Ground-state phase diagram of the hard-core lattice gas on the Cairo pentagonal lattice

The infinite Cairo pentagonal lattice has sites (0,0), (4,4) of type A and (1,−3), (−3,−1), (3,1), (−1,3) of type B, repeated with periods (8,0) and (0,8), with metric R² = x² + y². Each site has an occupation n = 0 or 1, and H = Σ V nᵢnⱼ − Σ μ nᵢ, counting each pair once, with couplings labelled by symmetry class. No two particles may form a pair of class 1, 2, 3 or 4.

class | R² | example | pairs per site
1 | 8 | (5,−1) to (3,1), B–B | 1/3
2 | 10 | (0,0) to (3,1), A–B | 4/3
3 | 20 | (3,1) to (−1,3), B–B | 4/3
4 | 26 | (0,0) to (1,5), A–B | 4/3
5 | 32 | (0,0) to (4,4), A–A | 2/3
6 | 40 | (−3,−1) to (3,1), B–B | 2/3

Bound the ground-state energy per site, E₀, for all real V₅, V₆, μ_A and μ_B.

With spatial averages θ = ⟨n⟩ and P = ⟨nᵢnⱼ⟩, the energy per site is E = −(1/3)μ_A θ_A − (2/3)μ_B θ_B + (2/3)V₅P₅ + (2/3)V₆P₆. An inequality that holds in every state of a small cluster can be averaged over all the cluster's symmetry images. That makes it a linear constraint on these moments in any configuration, periodic or not. Below, a, b, c, … are the values on a cluster's sites, in order, and brackets give the classes of their pairs.

On the pair a (−3,−1), b (3,1) [types BB; in class 6], L₁ = ⟨a(1−b)⟩ = θ_B − P₆ ≥ 0.
On (0,0), (4,4) [types AA; in class 5], L₂ = ⟨b(1−a)⟩ = θ_A − P₅ ≥ 0.
On the 5-site cluster a (0,0), b (3,1), c (−1,3), d (4,4), e (1,5) [types ABBAB; ab, ac, ae, bc, bd, be, cd, ce, de excluded; ad in class 5], the integer N = a+b+c+d+e has ⟨N⟩ = 2θ_A + 3θ_B and ⟨N²⟩ = 2θ_A + 3θ_B + 2P₅, so (N−1)(N−2) ≥ 0 gives L₃ = 1 − 2θ_A − 3θ_B + P₅ ≥ 0.
On the centred square a (1,−3), b (−3,−1), c (0,0), d (3,1), e (−1,3) [types BBABB; ab, ac, ad, bc, be, cd, ce, de excluded; ae, bd in 6], N = a+b+c+d+e has ⟨N⟩ = θ_A + 4θ_B and ⟨N²⟩ = θ_A + 4θ_B + 4P₆, so (N−1)(N−2) ≥ 0 gives L₄ = 1 − θ_A − 4θ_B + 2P₆ ≥ 0.
On a (1,−3), b (5,−1), c (0,0), d (3,1), e (−1,3), f (4,4), g (1,5) [types BBABBAB], add these lines, whose means follow the arrows:
  −(c + f) → −2θ_A
  e − (b + d + g) → −2θ_B
  cf → P₅
  −2ae → −2P₆
  bg − be → 0, in a further class 7, with R² = 52
Over 14 allowed states the least sum is −1, so L₅ = 1 − 2θ_A − 2θ_B + P₅ − 2P₆ ≥ 0.

These, with the obvious P₅ ≥ 0 and P₆ ≥ 0, enclose a polytope with 7 vertices. As E is linear, its least value at a vertex bounds E₀ from below.

vertex | k with Lₖ = 0 | θ_A | θ_B | P₅ | P₆ | E
I | 1, 2, 3, 4, 5 | 1 | 0 | 1 | 0 | (2V₅ − μ_A)/3
II | 1, 3, 5 | 1/2 | 0 | 0 | 0 | −μ_A/6
III | 2, 4 | 0 | 1/4 | 0 | 0 | −μ_B/6
IV | 1, 2 | 0 | 0 | 0 | 0 | 0
V | 1, 2, 5 | 0 | 1/4 | 0 | 1/4 | (V₆ − μ_B)/6
VI | 2, 3, 4, 5 | 0 | 1/3 | 0 | 1/6 | (V₆ − 2μ_B)/9
VII | 3, 4 | 1/5 | 1/5 | 0 | 0 | (−μ_A − 2μ_B)/15

Periodic structures realize these:
I: particles on type A and vacancies on type B.
II: particles only where x ≡ 0 mod 8 (6-site cell).
III: particles only where x ≡ 3 mod 8 (6-site cell).
IV: the empty lattice.
V: particles only where x − y ≡ 2, 14 mod 16 (12-site cell).
VI: particles only where y ≡ 1 mod 6 (18-site cell).
VII: particles only where y ≡ 0, 7, 13 mod 20 (30-site cell).

As all 7 are realized, the bound is always exact. A realized vertex is a ground state wherever no adjacent vertex (in brackets) is lower, for example:
V: 4V₅ + μ_B ≥ V₆ + 2μ_A (I), μ_B ≥ V₆ + μ_A (II), μ_B ≥ V₆ (IV), V₆ + μ_B ≤ 0 (VI).
VI: 6V₅ + 2μ_B ≥ V₆ + 3μ_A (I), 4μ_B ≥ 2V₆ + 3μ_A (II), μ_B ≥ 2V₆ (III), V₆ + μ_B ≥ 0 (V), 4μ_B ≥ 5V₆ + 3μ_A (VII).
VII: 5V₅ + μ_B ≥ 2μ_A (I), 4μ_B ≥ 3μ_A (II), 2μ_A ≥ μ_B (III), 5V₆ + 3μ_A ≥ 4μ_B (VI).

The last table starts from the box in which each moment has its own range, and admits the Lₖ by cluster size. It counts the region's vertices and those that a structure realizes. The searches whose results were kept took 0.09 s, with candidate clusters and inequalities already listed.

inequalities | vertices | realized | relative volume
none | 16 | 2 | 524
up to 2 sites | 9 | 2 | 131
up to 5 sites | 7 | 6 | 1.15
up to 7 sites | 7 | 7 | 1.00